The scattering parameter of the potential 1/(1 + r)⁶ in four dimensions, ℓ = 0, bounded by its Born series

In the continuum in four dimensions, H = −∇² + g v(r) (ħ = 1, mass ½), with v(r) = 1/(1 + r)⁶. At zero energy and ℓ = 0 the radial function R approaches 1 − a/r². How tightly do N Born terms confine a at g = 500 and g = −50, and what changes with v divided by 1 + r²?

Bounds are rounded outwards (lower ones down, upper ones up), as is the limit on the eigenvalues x, but coefficients in formulas go to the nearest. Percentages, except shares of μ, come from the printed numbers.

In the Born series a = m₀g − m₁g² + m₂g³ − …, each order inserts v and the zero-energy Green function 1/(2 max(r, s)²) once more. Piecewise Taylor polynomials enclose these nested integrals in 0.6 s:

m₀ = ∫ r³ v dr/2 = 1/40 = 0.025
m₁ ≈ 0.0001289683, m₂ ≈ 1.282572×10⁻⁶, m₃ ≈ 1.444990×10⁻⁸, m₄ ≈ 1.686742×10⁻¹⁰, m₅ ≈ 1.991792×10⁻¹², m₆ ≈ 2.361407×10⁻¹⁴

These are moments of a positive measure μ on the eigenvalues x of the Birman–Schwinger kernel K = √v (−∇²)⁻¹ √v, and a = ∫ g dμ/(1 + gx). Here Tr K = 1/40 = 0.025 and Tr K² ≈ 0.00016865, which exceeds each x², so 0 < x < 1/77. For g > −77, Jensen's inequality for dμ shows that 0.0250000g/(1 + 0.00515873g) is below a for repulsion and above it for attraction. For x dμ it gives a ≤ 0.0250000g − 0.000128968g²/(1 + 0.00994486g). For (1 − 77x)dμ, whose mean is (m₁ − 77m₂)/(m₀ − 77m₁) ≈ 0.00200473, it gives a ≥ 0.0178203g/(1 + 0.00200473g) + 0.00717974g/(1 + g/77). With m₀m₂ − m₁² ≈ 1.5431×10⁻⁸, m₀m₃ − m₁m₂ ≈ 1.9584×10⁻¹⁰ and m₁m₃ − m₂² ≈ 2.1859×10⁻¹³, the two-point Gauss rule sharpens the first formula to (0.0250000g + 0.000188300g²)/(1 + 0.0126907g + 0.0000141651g²). Decimals are shown rounded, while these formulas, the Born sums and the bounds use unrounded ones. The tables use such rules for N moments, fixing nodes at the ends of the range as needed (Radau, Lobatto), and gaps are relative to a as found by direct integration.

At g = 500 the series diverges, its radius being below m₀/m₁ ≈ 193.8:
N | Born sum | lower | upper | gap
1 | 12.50 | 1.66 | 12.50 | 183%
2 | −19.74 | 3.49 | 8.20 | 80%
3 | 140.6 | 4.92 | 7.11 | 37%
4 | −762.5 | 5.47 | 6.49 | 17%
5 | 4509 | 5.62 | 6.06 | 7.4%
6 | −26610 | 5.875 | 6.02 | 2.5%
7 | 157900 | 5.885 | 5.9260 | 0.69%
Direct integration (uncertified) gives 5.9163, so the upper bound has 56% of the slack at N = 4.

At g = −50 the sector has no bound state, since 50 < 77:
N | Born sum | lower | upper | gap
1 | −1.250 | −3.57 | −1.25 | 119%
2 | −1.572 | −2.17 | −1.68 | 25%
3 | −1.733 | −2.015 | −1.891 | 6.4%
4 | −1.823 | −1.975 | −1.9438 | 1.6%
5 | −1.876 | −1.9590 | −1.95158 | 0.38%
6 | −1.907 | −1.95324 | −1.952264 | 0.050%
7 | −1.925 | −1.952379 | −1.9523078 | 0.0036%
Direct integration (uncertified) gives −1.9523100, so the four-term sum misses by 6.6% and the Gauss rule by 0.44%.

With v divided by 1 + r²:
m₀ = ∫ r³ v dr/2 ≈ 0.006508104
m₁ ≈ 0.00003601133, m₂ ≈ 3.001297×10⁻⁷, m₃ ≈ 2.712363×10⁻⁹
Now Tr K ≈ 0.018492 and Tr K² ≈ 0.00010131, so 0 < x < 1/99. For g > −99, 0.00373417g/(1 + 0.00214017g) + 0.00277394g/(1 + g/99) ≤ a ≤ 0.00650810g − 0.0000360113g²/(1 + 0.00833431g). At g = 500 that is 1.13 ≤ a ≤ 1.52, around the integrated 1.287, a gap of 30% instead of 37%. The Gauss rule (0.00650810g + 0.0000318424g²)/(1 + 0.0104260g + 0.0000115742g²) gives a ≥ 1.231. Numerically, the largest x is 1/107.1 instead of 1/84.16, and its share of μ 50% instead of 34%.